Using the spin of an open shell in a 2-RDM bound: 5 electrons in 6 orbitals of the radical F[SiH]F

The radical F₂HSi (SMILES F[SiH]F, with its heavy atoms numbered from the left). Bond lengths in Å: Si–H 1.44. We keep 5 electrons in 6 localized ROHF/cc-pVDZ orbitals of the doublet, and freeze the other 28. Filled in the mean field: 1 = p(F3), 2 = σ(Si–H). Half filled: 3 = sp(Si). Empty: 4 = pz(Si), 5 = sp′(Si), 6 = σ*(Si–H).

H = Σ h_pq E_pq + ½ Σ (pq|rs)(E_pq E_rs − δ_qr E_ps), where E_pq = a_p†a_q + b_p†b_q, and a and b annihilate up and down electrons. Our bounds are for this finite model, defined by these rounded integrals, with h_pq = h_qp, (pq|rs) = (qp|rs) = (rs|pq) and all others zero. Repulsion integrals under 8 were replaced by their mean field. All energies are in millihartree.
h11 = −2244, h22 = −2005, h33 = −1533, h44 = −1327, h55 = −1288, h66 = −1287, h12 = 16, h13 = 32, h14 = 31, h15 = −20, h16 = −40, h23 = 9, h24 = −56, h25 = −23, h26 = −41, h34 = −93, h35 = −21, h36 = −65, h45 = −139, h46 = −69, h56 = −53
(11|11) = 846, (11|22) = 237, (11|33) = 267, (11|44) = 326, (11|55) = 383, (11|66) = 279, (22|22) = 589, (22|33) = 324, (22|44) = 330, (22|55) = 296, (22|66) = 487, (33|33) = 458, (33|44) = 341, (33|55) = 319, (33|66) = 326, (44|44) = 364, (44|55) = 331, (44|66) = 328, (55|55) = 407, (55|66) = 322, (66|66) = 455
(13|13) = 12, (14|14) = 10, (15|15) = 17, (16|16) = 10, (23|23) = 38, (24|24) = 30, (25|25) = 17, (26|26) = 99, (34|34) = 37, (35|35) = 26, (36|36) = 35, (45|45) = 28, (46|46) = 25, (56|56) = 28
(11|13) = −66, (11|14) = −31, (11|15) = 44, (11|16) = 58, (11|24) = 28, (11|25) = 23, (11|26) = 30, (11|34) = 46, (11|35) = 33, (11|36) = −20, (11|45) = 69, (11|46) = 34, (11|56) = 26, (22|13) = 8, (22|15) = −12, (22|16) = −9, (22|23) = −56, (22|25) = −9, (22|26) = −53, (22|35) = −29, (22|36) = 68, (22|56) = 15, (33|13) = 19, (33|23) = 46, (33|25) = −14, (33|26) = 26, (33|36) = −12, (33|56) = −27, (44|23) = 18, (44|26) = 40, (55|23) = 11, (55|25) = 18, (55|26) = 39, (55|35) = 23, (55|36) = −17, (55|56) = 13, (66|15) = −8, (66|23) = −39, (66|26) = −43, (66|35) = −9, (66|36) = 42, (66|56) = 15
(13|16) = −8, (15|16) = 8, (23|25) = −10, (23|26) = 38, (23|36) = −14, (23|56) = −15, (24|34) = 19, (24|45) = 8, (24|46) = 23, (25|35) = 9, (25|36) = −10, (25|56) = 14, (26|36) = −28, (34|45) = 12, (34|46) = 13, (35|36) = −18, (45|46) = 10

How cheaply can we narrow the window on the energy E of the lowest doublet, and how much comes from its spin alone? The variational 2-RDM (two-electron reduced density matrix) lower bound, or bootstrap, is a semidefinite program. Its unknowns are the one- and two-body moments (expectation values), and it minimizes ⟨H⟩ under conditions that the true state meets. The moments that it finds, the minimizer, need not be those of any state. They can be taken real, and averaged over spin rotations. For an open shell, averaging over rotations makes the program smaller but the bound weaker. We start with the sum rules ⟨N⟩ = 5, ⟨E_pq N⟩ = 5⟨E_pq⟩ and ⟨S²⟩ = ¾, and with ⟨O†O⟩ ≥ 0 for every O that removes two electrons (the P condition), adds two (Q) or moves one (G). Our plan from the start is to take the state with Sz = S in place of the average over rotations. In the first step we compare that with some cheap conditions, and then we set a target for the gap. At each later step we try further conditions, going on to larger ones, up to a limit, if none gains much. We shortlist them by their results, and from that list keep the cheapest that meets the target, or else the cheapest that gains at least three quarters as much as the best.

For orbital 1, say, α1 = a1†a1, β1 = b1†b1, α1′ = 1 − α1, n1 = E11, m1 = 2 − n1, q1 = n1 − 1, S1 is its spin, and d1 projects on double occupation. A configuration lists the number of electrons in each orbital. The upper bound comes from a trial state, here the lowest doublet eigenvector, at −6527.331. Its main configurations, with their weights rounded down, are 221000 99.0%, 201002 0.47%, 202001 0.12%, 211001 0.07%, 210002 0.06%, 210200 0.04%. Numbers are computed in floating point unless they are called proved. Proved bounds are rounded outwards. Unproved energies and gains can be off by 1 in their last digit, as we round them so that they add up. Working uses the printed numbers, an expectation value given without working uses the unrounded moments, and a 0 may be a small number rounded.

Step 1. P, Q and G give −6528.641, which leaves a gap of 1.310. We show a few of the moments, rounded, in units of 10⁻⁵. We mostly pick ones that differ a lot from the trial state's, or that a test below depends on.
moment | meaning | trial state | minimizer
m1 | holes in p(F3) | 43 | 199
q3 | excess electrons in sp(Si) | −5 | −163
m1m2 | holes in p(F3) times holes in σ(Si–H) | 2 | 318
m1n4 | holes in p(F3) times electrons in pz(Si) | 14 | 241
m1n5 | holes in p(F3) times electrons in sp′(Si) | 48 | 251
E62 | an electron from σ(Si–H) to σ*(Si–H) | 626 | 706
E42² | a pair from σ(Si–H) to pz(Si) | −3820 | −5264
Against the trial state, the minimizer changes the terms of H that move no electrons by +1.88. Among the others, it saves most on moving a pair from σ(Si–H) to pz(Si) (−0.43), then an electron from σ(Si–H) to σ*(Si–H) (−0.41), then two electrons from σ(Si–H) and sp(Si) to pz(Si) (−0.35).

To find the numbered tests, we scan thousands of simple inequalities and equations at the minimizer, and pick a few that it breaks, favouring short ones with a large estimated gain.

(1) X = β4 + β5 − α1′ takes integer values, so X(X − 1) ≥ 0.
⟨½X(X − 1)⟩ = ⟨α1′ − α1′β4 − α1′β5 + β4β5⟩ = 99 − 61 − 65 + 8 = −19, which is impossible. The trial state gives 6.1. Mixing in 19/25.1 ≈ 76% of the trial state would repair it, so alone it can close at most that much of the gap.

Erdahl's T1 condition is ⟨O†O + OO†⟩ ≥ 0 for any sum O of products of three annihilators. The three-body terms cancel. T2 is like T1, but for products of a creator followed by two annihilators. T2′ extends T2 by letting each of its two squares add its own single annihilators, on any of the same orbitals, to O. Braces limit O to some orbitals. Three sets in braces give the orbitals for each of O's three factors. Doublet or quartet limits O to that spin.
A condition's cost is its number of Lagrange multipliers: one for an equation or inequality, and r(r + 1)/2 for each spin block with r rows, which makes 2034 for P, Q and G. Its least eigenvalue is that of its matrix at the current minimizer, in the moments' units, with a row for each distinct product of operators. Its gain is the rise in the bound when we add it and solve again.
Instead of averaging over rotations, we can take the member |ψ⟩ of the multiplet with Sz = S. Its up and down moments are then separate unknowns, the sum rules say that N↑ − 3, N↓ − 2 and S₊ = Σ a_p†b_p annihilate it, and each block has one change in Sz instead of one spin.
To search for good orbitals for a type of condition, we estimate the gains of many choices, solve with up to three of the most promising, and list the best. Other candidates may just take the orbitals of a numbered test. In all we solve with 12 conditions, and list 7.
condition | cost | least eigenvalue | gain
(1) alone | 1 | – | 0.019
(1) for every choice of orbitals | 60 | – | 0.019
T2′ on {3,6} | 81 | −61 | 0.007
doublet T1 on {3,6}{2,3,4}{2,3,4} | 120 | −155 | 0.207
quartet T1 | 210 | −25 | 0.067
T2 on {2,3,6}†{2,6}{2,3,6} | 345 | −207 | 0.324
P, Q and G for Sz = S | 5772 | – | 0.911
Taking Sz = S gains most in this table, but we put a low cap on the others' cost. Adding all of T1 instead would gain 0.846 at a cost of 2695. As planned, we take Sz = S from now on, and the gap falls to 0.399. We set a target of 0.04.

Step 2.
moment | meaning | trial state | minimizer
m1m2 | holes in p(F3) times holes in σ(Si–H) | 2 | 263
m2n4 | holes in σ(Si–H) times electrons in pz(Si) | 251 | 376
α1 − β1 | spin density of p(F3) | 0 | 72
α3 − β3 | spin density of sp(Si) | 99599 | 99539
E51² | a pair from p(F3) to sp′(Si) | −1990 | −2799

The negative eigenvalues of the whole T1 matrix, over spin orbitals, add up to −1061 in those units, with most weight on products of the orbitals 236 (11%), 224 (6%), 226 (5%) and 126 (5%). Those of T2 add up to −6799, led by 6†24 (5%), 2†16 (4%), 4†26 (4%) and 2†14 (3%).

(2) This tests the amplitude for moving an electron from sp(Si) to σ*(Si–H) with the T1 operators u = b2b4a6, v = b2a3b4 and w = b2b4a5, writing (u,v) for ⟨u†v + vu†⟩.
(u,u) = ⟨β2β4α6 + β2′β4′α6′⟩ = ⟨β2′ − β2′β4 − β2′α6 + β4α6⟩ = 840 − 107 − 747 + 45 = 31
(v,v) = ⟨β2α3β4 + β2′α3′β4′⟩ = ⟨β2′ − β2′α3 − β2′β4 + α3β4⟩ = 840 − 624 − 107 + 32 = 141
(w,w) = ⟨β2β4α5 + β2′β4′α5′⟩ = ⟨β2′ − β2′β4 − β2′α5 + β4α5⟩ = 840 − 107 − 53 + 23 = 703
(u,v) = ⟨a6†a3β2′ − a6†a3β4⟩ = 90 − 9 = 81
(u,w) = ⟨−a6†a5β2′ + a6†a5β4⟩ = −(−24) + 14 = 38
(v,w) = ⟨a5†a3β2′ − a5†a3β4⟩ = −13 − 0 = −13
For O = 13u − 7v − w, (O,O) = 169(31) + 49(141) + 703 − 182(81) − 26(38) + 14(−13) = −3061, which is impossible. The trial state gives 4049.

(3) In a doublet, the spins of p(F3) and σ(Si–H) are correlated equally along every axis, since S1·S2 − 3 S1z S2z has spin 2, which can't couple ½ to ½.
⟨S1·S2 − 3 S1z S2z⟩ = ⟨−½ α1′α2′ + ½ β1′α2′ + ½ α1′β2′ − a1†b2†b1a2 − ½ β1′β2′⟩ = −½(32) + ½(90) + ½(30) − (−1) − ½(112) = −11, which is impossible.

Spin-resolved P, Q and G count only the part of O|ψ⟩ whose spin equals its Sz = M ≥ 0. With O′ = [S₊, O] and O″ = [S₊, O′], its squared norm is ⟨O†O⟩ − ⟨O′†O′⟩/(2M + 2) + ⟨O″†O″⟩/(2(2M + 2)(2M + 3)). The quadrupole sum rules say that all two-body operators of spin 2 have zero expectation in a doublet.
We solve with 13 conditions, and list 10.
condition | cost | least eigenvalue | gain
(2) with any coefficients | 6 | −13 | 0.004
T1 on {2,3,6} | 92 | −27 | 0.014
T1 on {2}{4}{3,5,6} | 102 | −14 | 0.004
T2 on {1,2} | 116 | −4.5 | 0.001
quadrupole sum rules | 120 | – | 0.041
T2 on {2,3,5,6}†{4}{6} | 176 | −18 | 0.004
T1 on {1,6}{2,6}{2,3,6} | 326 | −43 | 0.024
spin-resolved P | 786 | −16 | 0.013
spin-resolved Q | 786 | −21 | 0.028
spin-resolved G | 3294 | −27 | 0.075
We keep spin-resolved G, and the gap falls to 0.324.

Step 3.
moment | meaning | trial state | minimizer
m1m2 | holes in p(F3) times holes in σ(Si–H) | 2 | 191
m2n6 | holes in σ(Si–H) times electrons in σ*(Si–H) | 2400 | 2463
α1 − β1 | spin density of p(F3) | 0 | 34
α3 − β3 | spin density of sp(Si) | 99599 | 99556
E51² | a pair from p(F3) to sp′(Si) | −1990 | −2846

The negative eigenvalues of T1 add up to −675, led by 236 (10%), 226 (6%), 145 (6%) and 126 (5%). Those of T2 add up to −4153, led by 2†16 (4%), 6†24 (3%), 2†14 (3%) and 4†26 (3%).

(4) This tests a diagonal element of T1 on σ(Si–H), sp(Si) and σ*(Si–H), with u = a2a3a6.
(u,u) = ⟨α2α3α6 + α2′α3′α6′⟩ = ⟨α2′ − α2′α3 − α2′α6 + α3α6⟩ = 678 − 638 − 642 + 597 = −5, which is impossible. The trial state gives 5.9.

We can ask that a few orbitals have a positive reduced density matrix, with only the electron numbers and spins that the other orbitals can complete. Its higher moments are new unknowns, shared with any other condition on those orbitals.
We solve with 11 conditions, and list 9.
condition | cost | least eigenvalue | gain
(4) for every choice of orbitals | 20 | – | 0.002
T2 on {4}†{4}{5,6} | 48 | −9.1 | 0.002
T1 on {2,3,6} | 92 | −8.8 | 0.007
quadrupole sum rules | 120 | – | 0.038
density matrix of {2,3,6} | 218 | – | 0.063
T1 on {1}{4,5,6}{1,4,5,6} | 252 | −15 | 0.016
density matrices of {1,4,5}, {2,3,6} and {2,4,6} | 654 | – | 0.077
spin-resolved Q | 786 | −7.9 | 0.012
spin-resolved P | 786 | −5.0 | 0.006
We keep the density matrix of {2,3,6}, and the gap falls to 0.261.

Step 4.
moment | meaning | trial state | minimizer
m1 | holes in p(F3) | 43 | 106
m1m2 | holes in p(F3) times holes in σ(Si–H) | 2 | 149
α1 − β1 | spin density of p(F3) | 0 | 11
α3 − β3 | spin density of sp(Si) | 99599 | 99568
E51² | a pair from p(F3) to sp′(Si) | −1990 | −2769
Against the trial state, the minimizer changes the terms of H that move no electrons by +0.500. Among the others, it saves most on moving a pair from p(F3) to sp′(Si) (−0.132), then two electrons from p(F3) to sp′(Si) and σ*(Si–H) (−0.098), then two electrons from σ(Si–H) and sp(Si) to sp′(Si) and σ*(Si–H) (−0.060).

The negative eigenvalues of T1 add up to −496, led by 156 (7%), 236 (6%), 234 (6%) and 145 (6%). Those of T2 add up to −2949, led by 2†16 (5%), 2†15 (4%), 1†23 (3%) and 1†22 (3%).

(5) In a doublet, the spins of sp(Si) and σ*(Si–H) are correlated equally along every axis, since 3 S3z S6z − S3·S6 has spin 2, which can't couple ½ to ½.
⟨3 S3z S6z − S3·S6⟩ = ⟨½ α3α6 − ½ β3α6 − ½ α3β6 + a3†b6†b3a6 + ½ β3β6⟩ = ½(617) − ½(188) − ½(503) + 32 + ½(4) = −3, which is impossible.

The Brillouin conditions are ⟨[H, E_pq]⟩ = 0, which holds in any eigenstate.
We solve with 26 conditions, and list 12. From a long list like this one we also drop some at random, but never the best of all.
condition | cost | least eigenvalue | gain
Brillouin conditions | 15 | – | 0.001
quadrupole sum rules | 120 | – | 0.022
T1 on {1}{4,5,6}{1,4,5,6} | 252 | −11 | 0.016
density matrices of {1,4,5}, {2,3,6} and {2,4,6} | 654 | – | 0.014
T1 on {1}{2,6}{1,2,3,4,5,6} | 706 | −18 | 0.028
T2′ on {2,3,5}†{1}{2,5} | 744 | −9.4 | 0.005
spin-resolved Q | 786 | −2.9 | 0.009
spin-resolved P | 786 | −5.2 | 0.006
density matrices of {1,4,5}, {2,3,5}, {2,5,6} and {3,4,5} | 872 | – | 0.054
T1 on {2,3,4,5,6} | 2660 | −26 | 0.112
T2 on {2,3,5}†{1,5,6}{1,2,5,6} | 4374 | −18 | 0.036
T1 on {1,2}{1,3,4,5,6}{2,3,4,5,6} | 4694 | −25 | 0.119
We keep T1 on {2,3,4,5,6}, and the gap falls to 0.149.

Step 5. The unit is now 10⁻⁶.
moment | meaning | trial state | minimizer
d4 | pz(Si) doubly occupied | 899 | 948
m1m2 | holes in p(F3) times holes in σ(Si–H) | 16 | 692
α3 − β3 | spin density of sp(Si) | 995993 | 995778
α5 − β5 | spin density of sp′(Si) | 126 | 198
E51² | a pair from p(F3) to sp′(Si) | −19903 | −24421

The negative eigenvalues of T1 add up to −1963, led by 125 (10%), 126 (7%), 135 (6%) and 156 (5%). Those of T2 add up to −13146, led by 2†16 (5%), 2†15 (3%), 1†23 (3%) and 1†22 (3%).

(6) In a doublet, the spins of sp(Si) and sp′(Si) are correlated equally along every axis, since S3·S5 − 3 S3z S5z has spin 2, which can't couple ½ to ½.
⟨S3·S5 − 3 S3z S5z⟩ = ⟨−½ α3α5 + ½ β3α5 + ½ α3β5 − a3†b5†b3a5 − ½ β3β5⟩ = −½(283) + ½(128) + ½(181) − 15 − ½(57) = −30.5, which is impossible.

(7) X = α4 + α5 − β4 takes integer values, so X(X − 1) ≥ 0.
⟨½X(X − 1)⟩ = ⟨β4 − α4β4 + α4α5 − β4α5⟩ = 953 − 948 + 57 − 105 = −43, which is impossible. The trial state gives 0.5.

We solve with 14 conditions, and list 11.
condition | cost | least eigenvalue | gain
density matrix of {4,5} | 26 | – | 0.001
(7) for every choice of orbitals | 30 | – | 0.001
quadrupole sum rules | 120 | – | 0.011
T1 on {1,2,3,5} | 620 | −58 | 0.004
spin-resolved P | 786 | −13 | 0.002
spin-resolved Q | 786 | −12 | 0.001
T2 on {2,3,5,6}†{1}{2,5,6} | 1488 | −45 | 0.004
T1 on {1}{2,4,5,6}{1,3,4,5,6} | 1516 | −85 | 0.029
all of T1 | 8610 | −158 | 0.104
T2 on {1,2,3,5,6}†{1,2,6}{1,2,5,6} | 12060 | −114 | 0.033
T2′ on {1,2,3,4,5,6}†{5,6}{1,2,6} | 12702 | −104 | 0.018
We keep all of T1, and the gap falls to 0.045.

Step 6.
moment | meaning | trial state | minimizer
m1m2 | holes in p(F3) times holes in σ(Si–H) | 16 | 203
n4n5 | electrons in pz(Si) times electrons in sp′(Si) | 6 | 110
α3 − β3 | spin density of sp(Si) | 995993 | 995894
α5 − β5 | spin density of sp′(Si) | 126 | 152
E51² | a pair from p(F3) to sp′(Si) | −19903 | −21181

The negative eigenvalues of T2 add up to −2416, led by 5†26 (3%), 2†16 (3%), 6†26 (3%) and 4†15 (3%).

(8) In a doublet, the spins of σ(Si–H) and σ*(Si–H) are correlated equally along every axis, since S2·S6 − 3 S2z S6z has spin 2, which can't couple ½ to ½.
⟨S2·S6 − 3 S2z S6z⟩ = ⟨½ α2′α6 − ½ β2′α6 − ½ α2′β6 − a2†b6†b2a6 + ½ β2′β6⟩ = ½(6210) − ½(7354) − ½(4812) − (−115) + ½(5715) = −5.5, which is impossible.

condition | cost | least eigenvalue | gain
Brillouin conditions | 15 | – | 0.001
quadrupole sum rules | 120 | – | 0.005
spin-resolved Q | 786 | −1.5 | 0.001
spin-resolved P | 786 | −5.5 | 0.001
T2 on {2,3,5,6} | 8432 | −28 | 0.008
T2 on {1,2,3,5,6}†{1,2,6}{1,2,5,6} | 12060 | −16 | 0.002
The last addition has cut the gain of T2 on {1,2,3,5,6}†{1,2,6}{1,2,5,6} from 0.033 to 0.002. We keep the quadrupole sum rules, and the gap falls to 0.040.

That meets the target, to these digits. All three spin-resolved conditions and the quadrupole sum rules, in place of our additions, would leave 0.271. Leaving out each addition in turn would lose 0.004, 0.003, 0.000, 0.098 and 0.005. For comparison, P, Q and G for Sz = S would leave 0.056 with all of T1 at a cost of 8610, or 0.001 with all of T2′ at a cost of 109632.

For the conditions that we kept, the Lagrange multipliers write H as a constant plus terms with nonnegative expectation values (a sum-of-squares certificate, too long to print). Rounding them and the trial state, checking in exact arithmetic and rounding the result outwards proves −6527.371 ≤ E ≤ −6527.330. Strictly, that window is slightly wider than the target.
Evaluating the certificate in the trial state shows where the remaining gap is, rounded so as to add up: 0.003 in P, 0.003 in Q, 0.002 in G, 0.006 in spin-resolved G, 0.002 in the density matrix of {2,3,6} and 0.024 in all of T1. The other conditions have under 0.001 each.